An infinite linear chain of Tl, with a cell of 4.3 bohr and model ions

The chain runs along x with period a = 4.3 bohr, and each cell holds Tl at (0, 0, 0), given as (x/a, y, z) with y and z in bohr. The atoms are clamped model ions, with Z = 3, r_c = 1.15 for Tl. They repel as point charges, and attract an electron by −Z[erf(2r/r_c + 2) + erf(2r/r_c − 2)]/2r. Electrons, N = 3 per cell, move in all of three-dimensional space with kinetic energy p²/2 and repulsion 1/r (atomic units). Bound the ground-state energy per cell, e, in the limit of long periodic supercells. Then do the same for a second geometry (linear chain), with N = 3. That chain runs along x with period a = 7.7 bohr, and each cell holds Tl at (0, 0, 0), given as (x/a, y, z) with y and z in bohr.

Bounds are rounded outwards (lower ones down, upper ones up). Gaps, percentages and bounds on energy differences come from the printed numbers.

From below. Replace the repulsion by erf(r/s)/r with s = 2.4, which is smaller and has a positive Fourier transform. Its energy then lies above its tangent at any reference charge (Onsager). Neutralize each ion by Gaussian clouds ∝ exp(−r²/w²), with the charges 3 (w = 2.3). The electrons become independent, and a cloud of charge q adds q erf(r/√(w² + s²))/r to its ion's potential, which makes it short-ranged:

r | 0.7 | 1 | 3 | 5 | 7
Tl | 0.43 | −0.080 | −0.20 | −0.020 | −0.0012

The constants per cell are −N/(s√π) = −0.7052 for the electrons' self-energy, −1.2562 for the clouds', and 0.2800 from the leftover repulsions Σqq′ erfc(d/√(w² + w′² + s²))/d between sites at distance d. They come from these pairs, at unrounded d:

pair | d | number per cell | energy
Tl–Tl | 4.300 | 1 | 0.2773
Tl–Tl | 8.600 | 1 | 0.0027
others | – | – | 4×10⁻⁶

Neumann walls can only lower the levels, so cut space at a centred tube of cross-section 12 × 12. Outside it the potential exceeds −0.0074, so nothing there lies below the Fermi level, −0.104. Each screened ion's potential is negative from the walls on, so adding its mirror images lowers the potential inside and makes it periodic. Those bands are certified with 842 cosine and plane waves, where a Schur complement for the others costs 0.00054, and on 39 k-points, where concavity in k costs 0.00053. With both allowances they sum to at least −0.7298, and the occupied ones, with all but the farthest waves' part of that complement, are:

band | parity | near k = 0 | sampled range | electrons | energy
1 | even in y, even in z | −0.389 | −0.389 to −0.181 | 2 | −0.6170
2 | odd in y, even in z | −0.118 | −0.118 to 0.142 | 0.5 | −0.0561
3 | even in y, odd in z | −0.118 | −0.118 to 0.142 | 0.5 | −0.0561
The energies total −0.7292. Concavity, the farthest waves and rounding take off another 0.0006.

From above. Take Bloch orbitals that vanish on the walls (701 waves, periodic parts frozen around each of 13 k-points). Confining the electric field to the tube can only raise its energy (Thomson), which bounds the electrostatics by an Ewald sum over mirror images, whose cores only repel. The freezing damps exchange at separation r by no more than a factor 1 − (r/30)², and what lies beyond is negative and dropped.

trial state | kinetic | ions and Hartree ≤ | exchange ≤ | e ≤ | time
unpolarized | 0.7260 | −1.9528 | −0.5878 | −1.814 | 0.8 s

The lower bound depends on the clouds as follows, each with its own s. The sums list the three constants in the order above, and gaps are relative to the trial state's exchange energy.

clouds | s | constants + bands | e ≥ | gap to −1.814, over 0.5878 | time
points (w = 0) | 3.2 | −0.5289 − 1.5868 + 0.1203 − 0.6239 | −2.620 | 137% | 0.4 s
3 (w = 2.3) | 2.4 | −0.7052 − 1.2562 + 0.2800 − 0.7298 | −2.412 | 102% | 0.4 s
1.7 (w = 2.1) + 1.3 (w = 2.6) | 2.4 | −0.7052 − 1.2502 + 0.2866 − 0.7423 | −2.412 | 102% | 0.4 s

At fixed clouds, s trades two losses, measured here in the best trial state: the dropped repulsion erfc(r/s)/r, mirror images included, and the energy of the density's fluctuations about its mean.

s | dropped repulsion | fluctuations | constants + bands | e ≥
1.1 | 0.0606 | 1.00 | −1.5387 − 1.4788 + 0.1606 − 0.1462 | −3.004
1.7 | 0.144 | 0.513 | −0.9956 − 1.3835 + 0.2051 − 0.3443 | −2.519
2.4 | 0.278 | 0.284 | −0.7052 − 1.2562 + 0.2800 − 0.7298 | −2.412
3 | 0.417 | 0.189 | −0.5642 − 1.1475 + 0.3607 − 1.1200 | −2.471
3.6 | 0.567 | 0.134 | −0.4702 − 1.0466 + 0.4526 − 1.5292 | −2.594

The walls can also be moved in. The spreads are the electrons' uncertified rms y and z.

tube | potential outside ≥ | e ≥ (Neumann) | spread | e ≤ (Dirichlet) | spread
7 × 7 | −0.17 | −2.632 | 1.65, 1.65 | −1.537 | 1.30, 1.32
10 × 10 | −0.028 | −2.430 | 1.69, 1.69 | −1.784 | 1.53, 1.61
12 × 12 | −0.0074 | −2.412 | 1.68, 1.68 | −1.814 | 1.67, 1.64

So −2.412 ≤ e ≤ −1.814, a gap of 0.199 per electron. Per cell it is 102% of the trial exchange energy and 33% of the upper bound's size. Narrowing the tube to 7 × 7 costs 0.220 below and 0.277 above. At s = 2.4 the two losses make up 46.5% and 47.5% of the gap, and the band sum's allowances 0.2%, which leaves 5.8% for the rest.

The second chain. With s = 3 and the clouds 3 (w = 2.4), the pair terms include 0.0190 from 1 Tl–Tl at 7.700. In a tube of 12 × 12, the floor outside is −0.015 and the bands fill to −0.0725:

band | parity | near k = 0 | sampled range | electrons | energy
1 | even in y, even in z | −0.281 | −0.281 to −0.250 | 2 | −0.5330
2 | even in y, even in z | 0.013 | −0.106 to 0.013 | 0.73 | −0.0694
3 | even in y, odd in z | −0.072 | −0.072 to −0.030 | 0.14 | −0.0099
4 | odd in y, even in z | −0.072 | −0.072 to −0.030 | 0.13 | −0.0099
The energies total −0.6222. Concavity, the farthest waves and rounding take off another 0.0006.

trial state | kinetic | ions and Hartree ≤ | exchange ≤ | e ≤ | time
unpolarized | 0.5758 | −1.8816 | −0.5349 | −1.840 | 2 s

clouds | s | constants + bands | e ≥ | gap to −1.840, over 0.5349 | time
points (w = 0) | 3.9 | −0.4340 − 1.3020 + 0.0061 − 0.6501 | −2.380 | 101% | 1 s
3 (w = 2.4) | 3 | −0.5642 − 1.1209 + 0.0190 − 0.6228 | −2.289 | 84% | 1 s

s | dropped repulsion | fluctuations | constants + bands | e ≥
1.4 | 0.0599 | 0.727 | −1.2090 − 1.3830 + 0.0035 − 0.1570 | −2.746
2.1 | 0.127 | 0.372 | −0.8060 − 1.2722 + 0.0074 − 0.3155 | −2.387
3 | 0.233 | 0.191 | −0.5642 − 1.1209 + 0.0190 − 0.6228 | −2.289
3.8 | 0.337 | 0.118 | −0.4454 − 0.9966 + 0.0381 − 0.9225 | −2.327
4.5 | 0.431 | 0.0827 | −0.3761 − 0.9009 + 0.0624 − 1.1820 | −2.397

tube | potential outside ≥ | e ≥ (Neumann) | spread | e ≤ (Dirichlet) | spread
7 × 7 | −0.18 | −2.569 | 1.78, 1.78 | −1.634 | 1.25, 1.25
10 × 10 | −0.041 | −2.310 | 1.76, 1.76 | −1.819 | 1.50, 1.50
12 × 12 | −0.015 | −2.289 | 1.67, 1.67 | −1.840 | 1.58, 1.58

So −2.289 ≤ e ≤ −1.840, a gap of 0.150 per electron. Per atom, the second energy minus the first lies between −0.475 and 0.572, though the upper bounds alone differ by −0.026.